Ranking eight arrangements of BHe₂⁷⁺ at R = 0.8 bohr

Two electrons (three for doublets and quartets) move in the continuum around fixed charges Z = 5, 2 and 2. In atomic units Ĥ is the sum of h = −∇²/2 − ΣZ/r for each electron and the Coulomb energies among the electrons and among the centres. With R = 0.8, the shapes are:
(a) He(1) and He(2) are each a distance R from B, at an angle of 30° (C2v, in the yz plane)
(b) He(1) and He(2) are each a distance R from B, at an angle of 45° (C2v, in the yz plane)
(c) He(1) and He(2) are each a distance R from B, at an angle of 90° (C2v, in the yz plane)
(d) B and He(2) are each a distance R from He(1), at an angle of 90° (Cs)
(e) He(1) and He(2) are each a distance R from B, at an angle of 120° (C2v, in the yz plane)
(f) B and He(2) are each a distance R from He(1), at an angle of 120° (Cs)
(g) He(1) and He(2) are each a distance R from B, at an angle of 150° (C2v, in the yz plane)
(h) B, He(1) and He(2) form an equilateral triangle of side R (C2v, in the yz plane)
How are their lowest singlets, triplets, doublets and quartets ordered?

Bounds are rounded outwards (lower ones down, upper ones up). Widths come from the printed bounds.

Each shape's own Coulomb energy, and certified bounds on its lowest one-electron levels, are:

shape | centres' energy | lower bounds on the levels of h
(a) | 4/0.414 + 2·10/0.8 ≈ 34.66 | 1a₁ −17.701, 2a₁ −11.612, 1b₂ −7.727
(b) | 4/0.6123 + 2·10/0.8 ≈ 31.533 | 1a₁ −17.666, 2a₁ −10.772, 1b₂ −8.028
(c) | 2·10/0.8 + 4/1.131 ≈ 28.54 | 1a₁ −17.578, 2a₁ −9.165, 1b₂ −8.685
(d) | 4/0.8 + 10/0.8 + 10/1.1314 ≈ 26.339 | 1a′ −16.857, 2a′ −9.841, 3a′ −7.528
(e) | 2·10/0.8 + 4/1.3856 ≈ 27.887 | 1a₁ −17.547, 1b₂ −8.881, 2a₁ −8.492
(f) | 4/0.8 + 10/0.8 + 10/1.3856 ≈ 24.717 | 1a′ −16.522, 2a′ −9.608, 3a′ −6.977
(g) | 2·10/0.8 + 4/1.5455 ≈ 27.588 | 1a₁ −17.530, 1b₂ −8.980, 2a₁ −8.002
(h) | 4/0.8 + 2·10/0.8 = 30 | 1a₁ −17.631, 2a₁ −10.116, 1b₂ −8.306

The electrons' repulsion is positive, so filling those levels gives a lower bound, called bare. Bazley's bound restores part of the repulsion, by the Cauchy–Schwarz inequality 1/r₁₂ ≥ (Q r₁₂ Q)⁻¹ on a set Q of orbital pairs. Correlated Gaussians give the upper bound. If that lies below Bazley's bound ρ on the next level of the same symmetry (or a later one, if several are treated together), their residual, weighted by the inverse kinetic energy, gives a third lower bound (Temple and Lehmann). The lowest singlet has no node and so is totally symmetric, while for other spins the lower bounds are taken over every symmetry and Gaussians are tried in the likeliest. The leading configurations' weights are uncertified. Energies below include the centres' own, unrounded. Each enclosure's width is divided by the difference between the table's highest and lowest upper bounds, and braces group overlapping enclosures.

singlet | lowest found | bare | Bazley | best enclosure | width
(a) | ¹A₁ (1a₁)² 98% | −0.743 | 1.824 | [2.0764896, 2.0765125] | 0.00031%
(b) | ¹A₁ (1a₁)² 98% | −3.800 | −1.176 | [−0.9149907, −0.9149694] | 0.00028%
(c) | ¹A₁ (1a₁)² 98% | −6.621 | −3.949 | [−3.6867107, −3.6866455] | 0.00087%
(d) | ¹A′ (1a′)² 98% | −7.376 | −4.728 | [−4.4657794, −4.4657349] | 0.00059%
(e) | ¹A₁ (1a₁)² 98% | −7.208 | −4.524 | [−4.2542881, −4.2542298] | 0.00078%
(f) | ¹A′ (1a′)² 98% | −8.328 | −5.713 | [−5.4126990, −5.4126653] | 0.00045%
(g) | ¹A₁ (1a₁)² 98% | −7.472 | −4.771 | [−4.5071022, −4.5070537] | 0.00065%
(h) | ¹A₁ (1a₁)² 98% | −5.262 | −2.612 | [−2.3522870, −2.3522703] | 0.00022%

So (f) < (g) < (d) < (e) < (c) < (h) < (b) < (a), with (f) the lowest of these by at least 0.9055631. Of 28 comparisons with the upper bounds, the bare bounds settle 12, Bazley's 25 and the best 28. Without the centres' energy the order is (a) < (b) < (h) < (c) < (e) < (g) < (d) < (f).

triplet | lowest found | bare | Bazley | best enclosure | width
(a) | ³A₁ 1a₁ 2a₁ over 99% | 5.346 | 6.580 | [6.6252406, 6.6252962] | 0.00080%
(b) | ³A₁ 1a₁ 2a₁ over 99% | 3.094 | 4.345 | [4.3809367, 4.3810123] | 0.0011%
(c) | ³A₁ 1a₁ 2a₁ over 99% | 1.792 | 3.025 | [3.048927, 3.049118] | 0.0028%
(d) | ³A′ 1a′ 2a′ over 99% | −0.360 | 0.781 | [0.800872, 0.801595] | 0.010%
(e) | ³B₂ 1a₁ 1b₂ over 99% | 1.458 | 2.707 | [2.7295823, 2.7296700] | 0.0013%
(f) | ³A′ 1a′ 2a′ 99% | −1.414 | −0.336 | [−0.306000, −0.305519] | 0.0069%
(g) | ³B₂ 1a₁ 1b₂ over 99% | 1.078 | 2.321 | [2.3602561, 2.3603253] | 0.0010%
(h) | ³A₁ 1a₁ 2a₁ over 99% | 2.253 | 3.501 | [3.530836, 3.530959] | 0.0018%

So (f) < (d) < (g) < (e) < (c) < (h) < (b) < (a), with (f) the lowest of these by at least 1.106391. Of 28 comparisons with the upper bounds, the bare bounds settle 20, Bazley's 28 and the best 28. Without the centres' energy the order is (a) < (b) < (h) < (d) < (c) < (g) < (e) < (f).

doublet | lowest found | bare | Bazley | best enclosure | width
(a) | ²A₁ | −12.355 | −7.156 | [−6.77417, −6.76805] | 0.15%
(g) | ²B₂ | −16.452 | −11.247 | [−10.9423, −10.9148] | 0.66%
(h) | ²A₁ | −15.378 | −10.125 | [−9.79772, −9.78820] | 0.23%

No doublet was sought for (b), (c), (d), (e) or (f). For the others (g) < (h) < (a), with (g) the lowest of these by at least 1.11708. Of 3 comparisons with the upper bounds, the bare bounds settle 0, Bazley's 3 and the best 3. Without the centres' energy the order is (a) < (h) < (g).

quartet | lowest found | bare | Bazley | best enclosure | width
(a) | ⁴B₂ | −2.381 | 1.140 | [1.2168, 1.2471] | 0.61%
(g) | ⁴B₂ | −6.924 | −3.753 | [−3.753, −3.6863] | 1.4%
(h) | ⁴B₂ | −6.053 | −2.555 | [−2.5037, −2.4869] | 0.34%

No quartet was sought for (b), (c), (d), (e) or (f). For the others (g) < (h) < (a), with (g) the lowest of these by at least 1.1826. Of 3 comparisons with the upper bounds, the bare bounds settle 2, Bazley's 3 and the best 3. Without the centres' energy the order is (a) < (h) < (g).